Temple and Schur bounds for Cr₃Gd as a three-armed star

Sites 1, 2, 3 are Cr³⁺ (s = 3/2); site 4 is Gd³⁺ (s = 7/2). H = Σ J Sᵢ·Sⱼ over 3 bonds (model values, cm⁻¹):
J = 14 on 1–2
J = 12 on 1–3
J = 2 on 1–4
Bound E(S), the lowest energy of total spin S, and find the ground state's spin.

Bounds are rounded outwards (lower ones down, upper ones up), and the terms of Schur's sum are rounded up. Errors and differences come from the printed numbers.

With S(…) summing spins, H is H₀ = 12 S₁·S(2,3) plus V = 2 S₁·S₂ + 2 S₁·S₄. If S(2,3) and S(1,2,3) have spins a and b, H₀ has Kambe's levels ε = −6 a(a+1) + 6 b(b+1) − 22.5. Piece by piece,
  2 S₁·S(2,4) ≥ −2×(3/2)×(5 + 1) = −18
So V ≥ −18.

By Weyl, a sector's nth level is at least its nth ε − 18; ρ is this bound for n = 2. Its first Kambe state has ⟨H⟩ = η ≥ E, where each bond of V adds J × projection factors × the dot product of the groups it joins. V's squared elements w to other states follow from 6j symbols, and only nonzero ones are listed. Temple gives E ≥ η − Σw/(ρ − η) if η < ρ. The Schur complement gives E ≥ L if L < ρ and Σ w/(ε − 18 − L) ≤ η − L.

S = 5, 10 multiplets: (a, b) = (3, 3/2) at ε = −72, (3, 5/2) at −42, (2, 3/2) at −36, (1, 3/2) at −12, …
  η = −72 + 2×(1/2)×(−6) + 2×(−3/5)×(21/4) = −84.3, and ρ = −60.
  To (3, 5/2) at −42: w = 2²×336/25 = 53.76
  To (2, 3/2) at −36: w = 2²×63/80 = 3.15
  Temple: E ≥ −84.3 − 56.91/24.3 ≥ −86.65.
  Schur: L = −86.44 works, as 53.76/26.44 + 3.15/32.44 ≤ 2.034 + 0.098 = 2.132 ≤ 2.14.

S = 4, 12 multiplets: (a, b) = (3, 3/2) at ε = −72, (2, 1/2) at −54, (3, 5/2) at −42, (2, 3/2) at −36, …
  η = −72 + 2×(1/2)×(−6) + 2×(−3/5)×(1/4) = −78.3, and ρ = −72.
  To (3, 5/2) at −42: w = 2²×396/25 = 63.36
  To (2, 3/2) at −36: w = 2²×63/80 = 3.15
  Temple: E ≥ −78.3 − 66.51/6.3 ≥ −88.86.
  Schur: L = −81.38 works, as 63.36/21.38 + 3.15/27.38 ≤ 2.964 + 0.116 = 3.08 ≤ 3.08.

S = 3, 12 multiplets: (a, b) = (3, 3/2) at ε = −72, (2, 1/2) at −54, (3, 5/2) at −42, (2, 3/2) at −36, …
  η = −72 + 2×(1/2)×(−6) + 2×(−3/5)×(−15/4) = −73.5, and ρ = −72.
  To (3, 5/2) at −42: w = 2²×12 = 48
  To (2, 3/2) at −36: w = 2²×63/80 = 3.15
  Temple: E ≥ −73.5 − 51.15/1.5 ≥ −107.60, worse than Weyl's −90.
  Schur: L = −76.55 works, as 48/16.55 + 3.15/22.55 ≤ 2.901 + 0.14 = 3.041 ≤ 3.05.

S = 2, 10 multiplets: (a, b) = (3, 3/2) at ε = −72, (3, 5/2) at −42, (2, 3/2) at −36, (1, 3/2) at −12, …
  η = −72 + 2×(1/2)×(−6) + 2×(−3/5)×(−27/4) = −69.9, and ρ = −60.
  To (3, 5/2) at −42: w = 2²×144/25 = 23.04
  To (2, 3/2) at −36: w = 2²×63/80 = 3.15
  Temple: E ≥ −69.9 − 26.19/9.9 ≥ −72.55.
  Schur: L = −72 works, as 23.04/12 + 3.15/18 ≤ 1.92 + 0.175 = 2.095 ≤ 2.1.

Diagonalization certifies −85.72596 ≤ E(5) ≤ −85.72595. Errors from that upper end, relative to η − E ≈ −84.3 + 85.72595 = 1.42595, with Schur and Ritz keeping the lowest Kambe states exactly:
  Weyl: ≥ −90 (300%)
  Temple: ≥ −86.65 (65%)
  1 state: ≥ −86.44 (50%), ≤ −84.3 (100%)
  2 states: ≥ −85.763 (2.6%), ≤ −85.634 (6.4%)
  3 states: ≥ −85.7340 (0.56%), ≤ −85.696 (2.1%)
  5 states: ≥ −85.7320 (0.42%), ≤ −85.702 (1.7%)
  9 states: ≥ −85.72597 (<0.01%), ≤ −85.72588 (<0.01%)
Second-order perturbation theory, −84.3 − 53.76/30 − 3.15/36 ≈ −86.18, is too low by 32% of η − E.

For other spins Weyl gives E(1) ≥ −60 from (3, 5/2), E(6) ≥ −60 from (3, 5/2), E(0) ≥ −18 from (3, 7/2), and no less for the rest. So S = 5 is lowest, by between −81.38 + 85.72595 = 4.34595 and −78.3 + 85.72596 = 7.42596 cm⁻¹.